Bose–Bose mixture on the star lattice at filling 1/2 + 1/2

Each site of the infinite star lattice (the 3.12.12 tiling, whose triangles are joined by link bonds) holds any number of bosons a and b, with n = n_a + n_b. A site has 2 triangle bonds and 1 link bond.
H = −Σ_triangle K_ij − ¼ Σ_link K_ij + Σ u_i, with K_ij = a_i†a_j + ½b_i†b_j + h.c. and u = 8n_a(n_a − 1) + 8n_b(n_b − 1) + 8n_a n_b.
Bound e, the lowest energy per site at mean density ⟨n_a⟩ = 1/2 and ⟨n_b⟩ = 1/2.

Bounds and percentage ranges are rounded outwards (lower ends down, upper ends up), and the tail's coefficients down. Gaps and other percentages come from the printed numbers.

Anderson's bound writes H as a sum of overlapping cluster Hamiltonians h, each at least its lowest level. A chemical potential handles the density: replacing u by v = u − 0.09n_a − 1.02n_b shifts e by −0.555. Each h conserves N = Σ n, so small N can be diagonalized (levels at or near the minimum are rounded down, to certified floors). For the tail of large N, h is bounded by a sum of one-site floors, since K_ij ≤ κ_i + κ_j with κ = n_a + ½n_b, and minimizing over the composition gives u ≥ 6n² − 8n. Of the coefficients of n_a and n_b, the lower is used for n.
A triangle bond has h = −K₁₂ + (4/9)(v₁ + v₂). On |a, b⟩, |ab, 0⟩ (symmetrized) it is [−37/75, −3/2; −3/2, 689/225]. For N = 0…2 the lowest levels, with their (N_a, N_b), are 0, −1.04 (1, 0), −1.0447 (0, 2). For whole n the floor is (8/3)n² − 4.5956n ≥ 3n − 4.929 on each end, so h ≥ 3N − 9.858, which is at least −0.858 from N = 3 on.
A link bond has 1/4 times the h of a triangle bond.
So e ≥ 0.555 − 1.0447 + 1/2 × (−0.2612) ≥ −0.621.

For the star of bonds around a site, let h be 0.76u − 2.92n_a − 3.05n_b at the centre, plus the mean of 0.23u − 0.69n_a − 0.85n_b − K over its 2 triangle neighbours, plus 0.01u + 0.02n_a − 0.125K for its link neighbour. For N = 0…7 the lowest levels, with their (N_a, N_b), are 0, −3.106 (1, 0), −3.694 (1, 1), −4.061 (1, 2), −4.0643 (1, 3), −3.979 (2, 3), −3.758 (3, 3), −3.461 (3, 4), and none is below −3.090 from there to N = 13. For whole n the floor is 4.56n² − 10.125n ≥ n − 6.565 on the centre, 0.69n² − 1.765n ≥ n − 2.77 on each of 2 tips and 0.06n² − 0.185n ≥ n − 5.85 on one tip, so h ≥ N − 17.955, which is at least −3.955 from N = 14 on. The stars add up to H with u replaced by u − 3.59n_a − 3.9n_b, so e ≥ 3.745 − 4.0643 ≥ −0.320.

Trial states bound e from above. The best Gutzwiller product of one-site states that was found has n = 1. On-site energy 0 and hopping 0 give e ≤ 0.000. Products of clusters of 2 sites, holding 1/3 of the triangle bonds and 1/3 of the link bonds, give −0.093. Those of 3 sites, holding all the triangle bonds, give −0.282.

In the table, a cluster's bonds first have equal weights within a class, each with its share of its ends. Then each u, n_a, n_b and bond gets its own weight. The chemical potential is optimized for every entry. Sectors up to the listed N (lower for a row's smaller clusters) are certified one by one, on symmetric states, which hold the lowest level by Perron–Frobenius. A double star is a bond and every bond that touches it. A star's rim is the bonds among its tips. 'With all neighbours' adds every adjacent site, and all bonds among them. An asterisk means that the tail's floor is reached, so a higher N could do better. Gaps from the reweighted bounds to −0.282 are relative to T = 0.586, the size of the hopping energy in the cluster product.
clusters | sites | N ≤ | states in the largest sector | e ≥ (equal) | e ≥ (reweighted) | gap | seconds
bonds | 2, 2 | 18 | 50 | −0.617 | −0.617 | 57% | 2
pairs of adjacent bonds of one class + link bonds | 3, 2 | 6 | 52 | −0.426 | −0.399 | 20% | 0.4
triangles + link bonds | 3, 2 | 6 | 19 | −0.389 | −0.389 | 18% | 0.2
stars | 4 | 16 | 13925 | −0.352 | −0.316* | 5.8% | 54
stars with their rims | 4 | 16 | 13925 | −0.324 | −0.307* | 4.3% | 46
double stars | 5, 6 | 11 | 17228 | −0.452* | −0.305* | 3.9% | 15
triangles with all neighbours | 6 | 11 | 19704 | −1.888* | −0.335* | 9.0% | 20
bonds with all neighbours | 5, 6 | 11 | 17228 | −0.316* | −0.300* | 3.1% | 18

For the bonds with all neighbours, leaving the weights of n, of u or of the bonds unoptimized gives −0.312, −0.310 or −0.311. With all weights free, also making equivalent sites agree on every P(n) up to n = 4 gives −0.297. Thus −0.297 ≤ e ≤ −0.282, and the Gutzwiller bound is too high by 48% to 51% of T.

With the hopping scaled by s, using reweighted triangles + link bonds:
s | e ≥ | Gutzwiller e ≤
1/4 | −0.023 | 0.000
1/2 | −0.094 | 0.000
3/4 | −0.217 | 0.000
5/4 | −0.604 | −0.062
3/2 | −0.856 | −0.211
2 | −1.440 | −0.650
As e is concave in s, the true hopping energy at s = 1 is at least (−0.856 + 0.282)/0.5 = −1.148 and at most (−0.282 + 0.094)/0.5 = −0.376.